Density-matrix conditions for a 12-site piece of the triangular lattice in the Hubbard model

The sites, with one orbital each, lie on a triangular grid:

   1           2
 3   4   5   6   7
       8   9
    10  11  12

The 19 nearest-neighbour bonds are 3–4–5–6–7, 8–9, 10–11–12, 1–3, 1–4, 2–6, 2–7, 4–8, 5–8, 5–9, 6–9, 8–10, 8–11, 9–11 and 9–12. The Hamiltonian is H = −t Σ hᵢⱼ + U Σ nᵢ↑nᵢ↓, where hᵢⱼ = Σσ (c†ᵢσ cⱼσ + h.c.) hops along a bond. Here t = 1 and U = 6, so energies are in units of t.

We bound E₀, the lowest energy of this finite lattice model with six electrons and any spin, by minimizing ⟨H⟩ under conditions that every two-electron density matrix obeys. The dual solutions are verified in interval arithmetic.

Bounds are rounded outwards (lower ones down, upper ones up). Gaps, gains and their percentages come from the printed numbers.

The one-electron levels are −3.747, −2.136, −2.043, −0.779, −0.662, 0.662, 1 (twice), 1.162, 1.585, 1.822 and 2.136, so six free electrons close a shell below a gap of 1.264. The best determinant found, which breaks spin symmetry with |n↑ − n↓| up to 0.38, gives E₀ ≤ −11.3292 and a Lanczos vector of spin 0 over 48,400 determinants gives E₀ ≤ −13.0124, a correlation energy of 1.6832.

Averaged over spin rotations and the eight permutations of the sites that preserve H, the one- and two-electron density matrices have 1528 distinct entries, which fix ⟨H⟩ and are tied by ⟨Σnᵢ⟩ = 6 and ⟨c†c(Σnᵢ − 6)⟩ = 0. Condition D asks for ⟨A†A⟩ ≥ 0 for every combination A of products cc, which gives blocks of 78 singlet and 66 triplet pairs. Alone, it lets all 15 electron pairs take the ground state of two electrons with the one-body terms divided by 5. That energy is at least −1.3278 for a singlet and −1.1765 for a triplet, so E₀ ≥ 15×(−1.3278) = −19.9170. This puts 5.44 electrons in one orbital.

Q does the same for c†c†, and G for c†c less a constant, with 144 charge and 144 spin operators. T1 and T2 ask for ⟨A†A + AA†⟩ ≥ 0 with A made of ccc or of c†cc, in which three-electron terms cancel. Here their terms lie on at most two sites or on one of the 34 connected triples. Symmetry splits the blocks further.

conditions | largest block | seconds | E₀ ≥ | gap/correlation energy
DQ | 33 | 2.6 | −14.537 | 91%
DG | 54 | 4.2 | −13.246 | 14%
DQG | 54 | 5.0 | −13.1936 | 11%
DQG + T1 | 77 | 8.0 | −13.1869 | 10%
DQG + T2 terms within a bond | 54 | 5.9 | −13.1922 | 11%
DQG + T2 terms on any two sites | 150 | 7.2 | −13.1726 | 9.5%
DQG + T1 + T2 | 237 | 20 | −13.1013 | 5.3%

The optima found violate the missing conditions by these lowest eigenvalues, for A with a unit vector of coefficients over distinct products of spin orbitals.

optimum | Q (singlet, triplet) | G (charge, spin) | T1 (spin ½, 3/2) | T2 (spin ½, 3/2)
D | −1.8, −1.8 | −1.5, −11 | −1.8, −1.6 | −7.8, −7.7
DQ | imposed | −0.098, −0.20 | −0.038, −0.011 | −0.18, −0.18
DG | −0.045, ≥ 0 | imposed | −0.025, ≥ 0 | −0.027, −0.0063
DQG | imposed | imposed | −0.0046, ≥ 0 | −0.015, −0.0042
DQG + T1 | imposed | imposed | imposed | −0.016, −0.0047

A most violated T2 operator at the DQG optimum has 2%, 70% and 28% of its weight on one, two and three sites. Of the 0.0923 that T1 and T2 gain together, T1 alone brings 7% and T2 within bonds 2%. Taking one block out of DQG lowers its unrounded bound by 2.311 for D's singlets, 0.454 for G's spin block, 0.052 for Q's singlets, 0.027 for G's charge block and 0.022 for D's triplets, and by under 0.001 for Q's triplets. Some of the uncertified optimal moments compare with the symmetry-averaged trial state's as follows.

moment | DQ | DQG | all five | trial state
⟨n₁⟩ | 0.531 | 0.519 | 0.527 | 0.538
⟨n₄⟩ | 0.635 | 0.621 | 0.625 | 0.633
⟨n₅⟩ | 0.432 | 0.460 | 0.442 | 0.423
⟨n₈⟩ | 0.512 | 0.503 | 0.494 | 0.486
⟨n₁₀⟩ | 0.299 | 0.341 | 0.342 | 0.330
⟨n₁↑n₁↓⟩ | 0.004 | 0.014 | 0.016 | 0.018
⟨n₄↑n₄↓⟩ | 0.013 | 0.034 | 0.037 | 0.039
⟨n₅↑n₅↓⟩ | 0.002 | 0.011 | 0.014 | 0.015
⟨n₈↑n₈↓⟩ | 0.004 | 0.021 | 0.023 | 0.025
⟨n₁₀↑n₁₀↓⟩ | 0.0004 | 0.004 | 0.005 | 0.005
⟨h₁₃⟩ | 0.994 | 0.951 | 0.961 | 0.978
⟨h₁₄⟩ | 1.036 | 0.955 | 0.970 | 0.994
⟨h₄₅⟩ | 0.664 | 0.675 | 0.671 | 0.656
⟨h₄₈⟩ | 0.556 | 0.575 | 0.567 | 0.544
⟨h₅₈⟩ | 0.623 | 0.618 | 0.611 | 0.598
⟨S₁·S₃⟩ | −0.194 | −0.107 | −0.118 | −0.127
⟨S₁·S₄⟩ | −0.233 | −0.152 | −0.157 | −0.166
⟨S₄·S₅⟩ | −0.082 | −0.060 | −0.056 | −0.052
⟨S₄·S₈⟩ | −0.067 | −0.044 | −0.041 | −0.038
natural occupation 2 | 1.891 | 1.808 | 1.827 | 1.846
natural occupation 3 | 1.869 | 1.804 | 1.816 | 1.845
natural occupation 4 | 0.044 | 0.112 | 0.099 | 0.088
natural occupation 5 | 0.044 | 0.089 | 0.086 | 0.079

As U varies, the first three rungs give these lower bounds.

U | best determinant | trial spin | E₀ ≤ | DQ | DG | DQG | last gap/correlation energy
−4 | −19.484 | 0 | −20.750 | −62.286 | −20.932 | −20.911 | 13%
1 | −15.0401 | 0 | −15.1130 | −15.295 | −15.1220 | −15.1202 | 9.9%
2 | −14.239 | 0 | −14.512 | −15.000 | −14.548 | −14.540 | 10%
4 | −12.660 | 0 | −13.622 | −14.693 | −13.745 | −13.717 | 9.9%
8 | −10.417 | 0 | −12.579 | −14.444 | −12.922 | −12.850 | 13%
16 | −8.918 | 0 | −11.672 | −14.280 | −12.329 | −12.210 | 20%